Spectral gap of a quantum graph with 14 vertices and 16 wires

The wires are AB, BG, DE of length 1; AD, DG, FL of length 2; CJ, EH of length 3; AH, BC, CF, EK, FI, GI, HM, IN of length 4. The Hamiltonian is −d²/dx², with ψ continuous and outgoing slopes that add up to zero at each vertex, so λ₁ = 0. Bound the gap λ₂. Then enclose the next levels.

Bounds are rounded outwards (lower ones down, upper ones up). Percentages and ratios come from the printed bounds.

Cutting CJ, EK, FL, HM or IN disconnects the graph, so rearrangement compares it only with an interval of the same length 47 (Nicaise): λ₂ ≥ π²/2209 ≥ 0.00446.

From above, take ψ linear on each wire, with A = 4, B = 2, C = −6, D = 5, E = 7, F = −9, G = 2, H = 9, I = −7, J = −6, K = 9, L = −9, M = 11, N = −8.

wire | ℓ | ∫ψ′² | ∫ψ | ∫ψ²
AB | 1 | 4 | 3 | 28/3
AD | 2 | 1/2 | 9 | 122/3
AH | 4 | 25/4 | 26 | 532/3
BC | 4 | 16 | −8 | 112/3
BG | 1 | 0 | 2 | 4
CF | 4 | 9/4 | −30 | 228
CJ | 3 | 0 | −18 | 108
DE | 1 | 4 | 6 | 109/3
DG | 2 | 9/2 | 7 | 26
EH | 3 | 4/3 | 24 | 193
EK | 4 | 1 | 32 | 772/3
FI | 4 | 1 | −32 | 772/3
FL | 2 | 0 | −18 | 162
GI | 4 | 81/4 | −10 | 52
HM | 4 | 1 | 40 | 1204/3
IN | 4 | 1/4 | −30 | 676/3
all | 47 | 187/3 | 3 | 6646/3

With its mean removed, λ₂ ≤ (187/3)/(6646/3 − 3²/47) = 8789/312335 ≤ 0.02814.

On all such functions, ∫ψ′² − 0.027∫ψ² has the diagonal (1.687, 2.196, 0.7343, 1.955, 1.511, 0.91, 1.687, 0.7343, 0.642, 0.3063, 0.214, 0.482, 0.214, 0.214) and the off-diagonals −1.0045 for ℓ = 1, −0.509 for ℓ = 2, −0.3468 for ℓ = 3 and −0.268 for ℓ = 4. Of its pivots 1.69, 1.60, 0.689, 1.74, 0.932, 0.805, 0.534, 0.273, 0.257, −0.071, 0.604, 0.212, 0.087, 0.019, one is negative, so these functions' gap exceeds 0.027. The rest of a general ψ vanishes at the vertices, adds its energy without a cross term, and costs at least π²/16. By Cauchy–Schwarz, 1/λ₂ ≤ 1/0.027 + 16/π², so λ₂ ≥ 0.02586. Dividing the wires into equal elements, the same two arguments give:

length | nodes | lower | upper | width/upper | time
1 | 45 | 0.026874 | 0.026949 | 0.28% | 4 ms
1/2 | 92 | 0.026884 | 0.026904 | 0.074% | 10 ms
1/4 | 186 | 0.0268872 | 0.0268919 | 0.017% | 30 ms
1/8 | 374 | 0.0268878 | 0.0268891 | 0.0048% | 0.2 s

On a wire of length ℓ, a solution of energy k² is fixed by its end values, which allows an exact count. The number of levels below k² is Σ⌊kℓ/π⌋ plus the number of negative Gaussian pivots of the vertex matrix with diagonal Σ cot kℓ and off-diagonals −1/sin kℓ.

Here every kℓ is below π, so only the pivots count.

k | pivots, A to N | count
0.16397 | 10.3, 9.74, 4.19, 10.6, 5.67, 4.89, 3.24, 1.62, 1.48, −0.562, 3.19, 1.24, 0.483, 0.00038 | 1
0.16398 | 10.3, 9.74, 4.19, 10.6, 5.67, 4.89, 3.24, 1.62, 1.48, −0.563, 3.19, 1.24, 0.482, −0.00027 | 2

The count alone gives 0.0268861 ≤ λ₂ ≤ 0.0268895, and its lower bound is 6.0 times the first one. The elements' best lower and upper bounds are sharper, so in all 0.0268878 ≤ λ₂ ≤ 0.0268891.

The same count encloses the next levels, here beside Friedlander's lower bound (nπ/94)² and the levels ((n − 1)π/47)² of an interval, which are no bound in general.

n | Friedlander | interval | lower | upper
3 | 0.0100 | 0.0179 | 0.06067 | 0.06068
4 | 0.0178 | 0.0402 | 0.09121 | 0.09123
5 | 0.0279 | 0.0715 | 0.1216 | 0.1217
6 | 0.0402 | 0.112 | 0.1552 | 0.1553
7 | 0.0547 | 0.161 | 0.2782 | 0.2783
8 | 0.0714 | 0.219 | 0.3392 | 0.3393
9 | 0.0904 | 0.286 | 0.4329 | 0.4330
10 | 0.111 | 0.362 | 0.4715 | 0.4716
11 | 0.135 | 0.447 | 0.5581 | 0.5582
12 | 0.160 | 0.541 | 0.5934 | 0.5935